Lower bounds from spin-reflection positivity for a C₁₂H₁₂ hydrocarbon with one hexagon in the Pariser–Parr–Pople model

The molecule is C₁₂H₁₂, with the SMILES C=Cc1cccc(C=C)c1C=C. Its 12 carbons, numbered in that order, have one π orbital each, and the 12 bonds are 1–2–…–9, 10–11–12, 3–10 and 7–10. The Hamiltonian is H = −Σ tᵢⱼhᵢⱼ + U Σ nᵢ↑nᵢ↓ + Σ Vᵢⱼ(nᵢ − 1)(nⱼ − 1), where hᵢⱼ = Σσ (c†ᵢσ cⱼσ + h.c.) hops along a bond. The hopping tᵢⱼ is 2.6 eV on 1–2, 8–9 and 11–12, 2.2 eV on 2–3, 7–8 and 10–11, and 2.4 eV on the other bonds, with U = 8 eV. The geometry is idealized as flat, with bonds of 1.4 Å, regular rings, radial bonds from the rings and 120° angles in the chains; 1–2–3–10, 10–7–8–9 and 3–10–11–12 are trans. The last sum has each pair of atoms once. At r Å apart, Vᵢⱼ is the screened form U/(2√(1 + 0.6117r²)) rounded to 0.01 eV, which at the shortest distances gives 2.70 eV at 1.40 Å, 1.87 eV at 2.42 Å and 1.66 eV at 2.80 Å.

E(M) is the lowest energy of this finite lattice model with 12 π electrons and Sᶻ = M, that is, with total spin at least M. We certify these energies and the spin gap.

Bounds are rounded outwards (lower ones down, upper ones up), unless marked ≈. Differences and percentages come from the printed numbers, and errors marked < are rounded up.

Atoms 1, 3, 5, 7, 9 and 11 form one sublattice, against six in the other, and we start from half the difference, M = 0. Exchange particles and holes for the down spins, with a sign on one sublattice. A state becomes a 924×924 matrix W, indexed by the occupations a of six up electrons and b of six down holes. H acts as L(W) = TW + WT + D∘W, where T is the spinless hopping, ∘ multiplies entries, and D(a, b) = ½Σᵢⱼ Vᵢⱼ(aᵢ − bᵢ)(aⱼ − bⱼ) with Vᵢᵢ = 8 eV. Moving one electron from atom 1 to 2 costs D = 8 − 2.7 = 5.3 eV. The matrix V has no eigenvalue below 4.57 eV, so the cross term −a·Vb is minus a Gram matrix.

Replacing a Hermitian W by |W| can't raise that term and changes no other, so some lowest state has W₀ ⪰ 0 (Lieb). If W ≻ 0 and L(W) ⪰ eW, then E(0) tr(W₀W) = tr(W₀L(W)) ≥ e tr(W₀W). This matrix form of Barta's bound needs only 924×924 factorizations for 853,776 amplitudes. The Hückel levels are ±5.4868, ±3.8358, ±3.4005, ±2.8652, ±1.6268 and ±1.4567 eV. W = 1 has L(W) = 2T, so the lowest six give e ≈ 2×(−18.6718) = −37.3436 eV. The best determinant found gives −21.16949 eV and a converged Lanczos vector −23.92853 eV. Errors below are measured from the latter, as shares of the correlation energy between the two, 2.75904 eV.

The matrix exp(−βT) is a projected spin-density-wave state, and multiplying its entries by exp(−gD), a Jastrow factor, keeps it positive (β and g are in 1/eV). With tr W² = 1 and δ = 10⁻⁷ added to the diagonal, the largest e and the Rayleigh quotient bracket E(0) (a dash is below −100):

β | g = 0 | g = 0.02 | g = 0.05 | g = 0.07 | g = 0.1
0.2 | [−26.5, −18.6] | [−27.0, −17.9] | [−27.9, −16.6] | [−28.5, −15.6] | [−29.4, −14.0]
0.4 | [–, −21.9] | [−62, −22.2] | [−24.92, −22.1] | [−25.4, −21.7] | [−26.3, −20.6]
0.5 | [–, −22.0] | [−90, −22.6] | [−30.8, −23.03] | [−24.76, −22.8] | [−25.7, −22.1]
1 | [–, −21.2] | [–, −22.3] | [−60, −23.43] | [−43, −23.73] | [−39, −23.63]
2 | [–, −21.0] | [–, −22.1] | [–, −23.28] | [−90, −23.63] | [−70, −23.61]
5 | [–, −21.0] | [–, −22.1] | [–, −23.27] | [–, −23.62] | [–, −23.60]

The best lower bound here, at β = 0.5 and g = 0.07, errs by 30%, and the best upper bound, at β = 1 and g = 0.07, by 7.2%. The latter state's own lower bound is worse than that of W = 1. Lanczos vectors grown from W = 1 needn't be positive, so δ is tuned for their lower bounds.

steps | least eigenvalue of W | δ | E(0) ≥ | error | E(0) ≤ | error
4 | −0.04 | 0.1 | −30.08 | 223% | −18.217 | 207%
8 | −0.02 | 0.1 | −26.51 | 94% | −23.260 | 24%
12 | −0.002 | 0.03 | −28.41 | 162% | −23.911 | 0.64%
16 | −2×10⁻⁴ | 0.003 | −26.98 | 111% | −23.92817 | 0.013%
24 | −5×10⁻⁶ | 3×10⁻⁵ | −24.12 | 6.9% | −23.92853 | <0.0004%

After 72 Lanczos steps, W's eigenvalues begin 0.874, 0.232, 0.201, 0.199 and 0.170, and four of the 924 are below 10⁻⁷. With δ = 10⁻⁹ it proves −23.92854 ≤ E(0) ≤ −23.92853 eV, in 5.7 s. Other sectors go the same way.

M | size of W | free electrons | E(M) ≥ | E(M) ≤ | E(M) − E(M − 1)
0 | 924 | −37.3436 | −23.9286 | −23.9285 | –
1 | 792 | −34.4302 | −21.8254 | −21.8253 | [2.1031, 2.1033]
2 | 495 | −31.1766 | −19.4081 | −19.4080 | [2.4172, 2.4174]
3 | 220 | −25.4462 | −15.7524 | −15.7523 | [3.6556, 3.6558]
4 | 66 | −18.6452 | −11.6152 | −11.6150 | [4.1371, 4.1374]
5 | 12 | −10.9736 | −6.7373 | −6.7372 | [4.8777, 4.8780]
6 | 1 | 0.0000 | 0.0000 | 0.0000 | [6.7372, 6.7373]

So the ground state is a singlet, and the lowest state of higher spin is 2.1031 to 2.1033 eV above it, against 2.9134 eV for free electrons.